Delsarte–Yudin and Cohn–Woo three-point bounds for 21 particles on the sphere S⁷ with the Gaussian core exp(−r²)

N = 21 classical particles lie on the unit sphere in ℝ⁸, and r is the chord between two. The energy E sums exp(−r²) over all 210 pairs, and E₀ is its minimum.

Bounds are rounded outwards (lower ones down, upper ones up). The percentages that pairs and triples leave or close come from the printed bounds.

With t = x·y = 1 − r²/2, a pair has f(t) = exp(2t − 2). The zonal polynomials of S⁷ are P₁ = t, P₂ = (8t² − 1)/7, P₃ = (10t³ − 3t)/7, P₄ = (40t⁴ − 20t² + 1)/21, … By the addition theorem, each structure factor S_k = 1 + (2/21) Σ_pairs P_k(t) is a sum of squares. For h = Σ c_k P_k,
E = 220.5 c₀ − 10.5 h(1) + Σ_pairs (f − h) + 10.5 Σ_(k≥1) c_k S_k,
so E₀ ≥ 220.5 c₀ − 10.5 h(1) if h ≤ f and c₁, c₂, … ≥ 0.

Where should h touch f? The uniform moments are ⟨t^j⟩ = 0, 1/8, 0, 3/80, … If S₁ to S_m vanished, a particle's 20 partners would have Σ t^j = 21⟨t^j⟩ − 1 = −1, 13/8, −1, −17/80, … up to j = m. Rule m, the Gauss or Radau quadrature for these sums, puts w partners at each root t of a polynomial. As f's derivatives are nonnegative, its Hermite interpolant there is an h ≤ f. Each has c_k ≥ 0, and proves E₀ ≥ 10.5 Σ w f. The last column is the rule's own 1 + Σ w P_(m+1)(t), which no real configuration can make negative. All entries are calculated from the unrounded t and w.
m | polynomial | t (w) | f(t) | lower bound | S_(m+1)
1 | 20t + 1 | −1/20 (20) | 0.1225 | 25.71 | −1.8
2 | (t + 1)(152t − 5) | −1 (1.61), 0.033 (18.39) | 0.01832, 0.1445 | 28.225 | −0.86
3 | 96t² + 56t − 5 | −0.662 (3.47), 0.079 (16.53) | 0.03601, 0.1584 | 28.798 | 1.7
At m = 4, the rule has a root outside (−1, 1). Rule 3 has S₅ = 1.5, S₆ = 0.54, S₇ = 0.90, S₈ = 1.1, S₉ = 1.1, and nothing negative up to k = 16, so by duality those degrees add nothing.

For an explicit h of degree 3, round the nodes to −0.7, −0.7, 0.1, 0.1 (doubled where h is tangent). Calculated unrounded and shown to 5 decimals, f's divided differences are
order 0: 0.03337, 0.03337, 0.1653, 0.1653
order 1: 0.06675, 0.16491, 0.3306
order 2: 0.1227, 0.20711
order 3: 0.10552
h = 0.03337 + 0.06675(t + 0.7) + 0.1227(t + 0.7)² + 0.10552(t + 0.7)²(t − 0.1)
= 0.13505 + 0.27546t + 0.25987t² + 0.10552t³
= 0.16753 + 0.30711 P₁ + 0.22739 P₂ + 0.07386 P₃.
Here f − h = (t + 0.7)²(t − 0.1)² f⁽⁴⁾(ξ)/24 ≥ 0, h(1) = 0.77589 and E₀ ≥ 28.79.

Could real particles follow rule 3? Call its shells A, B. The polynomials ℓ_a = Σ ℓ_ak P_k that are 1 on shell a and 0 on the others are 0.1062 − 1.3501 P₁, 0.8938 + 1.3501 P₁. Sums of their products would be uniform averages, so a pair in shell c, at t, would carry 21 Σ ℓ_ak ℓ_bk P_k(t)/n_k − ℓ_a(1)δ_bc − ℓ_b(1)δ_ac triangles with the other sides a and b, where n_k = 1, 8 counts harmonics. The table uses the unrounded t and ℓ.
ab on c | Gram determinant | count
AA on A | −0.895 | −0.443
AB on A | 0.186 | 2.917
BB on A | 0.541 | 13.608
AA on B | 0.186 | 0.613
AB on B | 0.541 | 2.861
BB on B | 0.982 | 12.664
The count is negative for AA on A. About one particle, each of its B partners would see others at azimuthal cosines −0.672 (×2.861), 0.073 (×12.664), so (from the unrounded values) their structure factors on S⁶ would start 0, 0, 0.2, 1.65, 1.5, 0.48.

For three distinct particles x, y, z let u = x·y, v = x·z, p = y·z − uv and q = (1 − u²)(1 − v²). The zonal polynomials of the azimuths about x become Q₀ = 1, Q₁ = p, Q₂ = (7p² − q)/6, Q₃ = (3p³ − pq)/2, Q₄ = (33p⁴ − 18p²q + q²)/16, Q₅ = (143p⁵ − 110p³q + 15pq²)/48, … Averaged over triples, M_k[i, j] = 19⟨u^i v^j Q_k⟩ + ⟨u^(i+j) (1 − u²)^k⟩ is positive semidefinite, by the same addition theorem, and the Gram determinant requires q ≥ p². A semidefinite program adds this up to total degree D, and interval arithmetic verifies its bound.
D | moments | nearest shells t (w) with w > 0.06, uncertified | lower bound | seconds
6 | 22 | −1 (0.2), −0.63 (3.1), −0.004 (6.8), 0.12 (9.9) | 28.832 | 0.2
8 | 40 | −0.76 (2.3), −0.02 (12.7), 0.22 (4.9) | 28.9056 | 0.2
10 | 66 | −0.77 (2.4), −1×10⁻⁵ (14.8), 0.29 (2.8) | 28.9091 | 1.5
12 | 101 | −0.77 (2.4), 0 (14.8), 0.29 (2.8) | no gain | 2.3
14 | 146 | −0.77 (2.4), 0 (14.8), 0.29 (2.8) | no gain | 7.1

The best of 1000 numerical descents has, numerically, 2 kinds of site (16 + 5). Its pairs lie at t = −0.809 (×5), −0.801 (×16), −0.356 (×8), 0 (×144), 0.157 (×16), 0.309 (×5), 0.322 (×16), where f = 0.02684, 0.02724, 0.06646, 0.1353, 0.1853, 0.2511, 0.2578 (at the unrounded t). Its verified energy gives 28.9091 ≤ E₀ ≤ 28.9348. Random positions average 36.277, so the correlation energy (the amount that the upper bound saves) is 7.342. Pairs alone leave 1.9% of the correlation energy. Triples close 24.9% of that at D = 6, 78.7% at D = 8, 81.2% at D = 10, 81.2% at D = 12 and 81.2% at D = 14, leaving 0.35%.

At D = 8 the gain over pairs (uncertified) falls to 84% without M₀, 21% without M₁ and 53% without M₂. It stays above 95% without any one of q ≥ p², M₃ and M₄. At D = 12, S₁ to S₅ are 0, 0, 0, 2.0, 1.0 in the relaxed optimum (where 0 means under 10⁻⁴) and 0, 0.0036, 0, 2.1, 0.89 in the trial. On the trial, the certificate's slack comes from penalized triangles (37%), M₂ (27%), M₃ (22%), pairs off the contacts (10%) and smaller terms (4%). No pair's slack can exceed the gap, so interval bounds on it show that a ground state has every r in [0, 0.6] or [0.73, 2].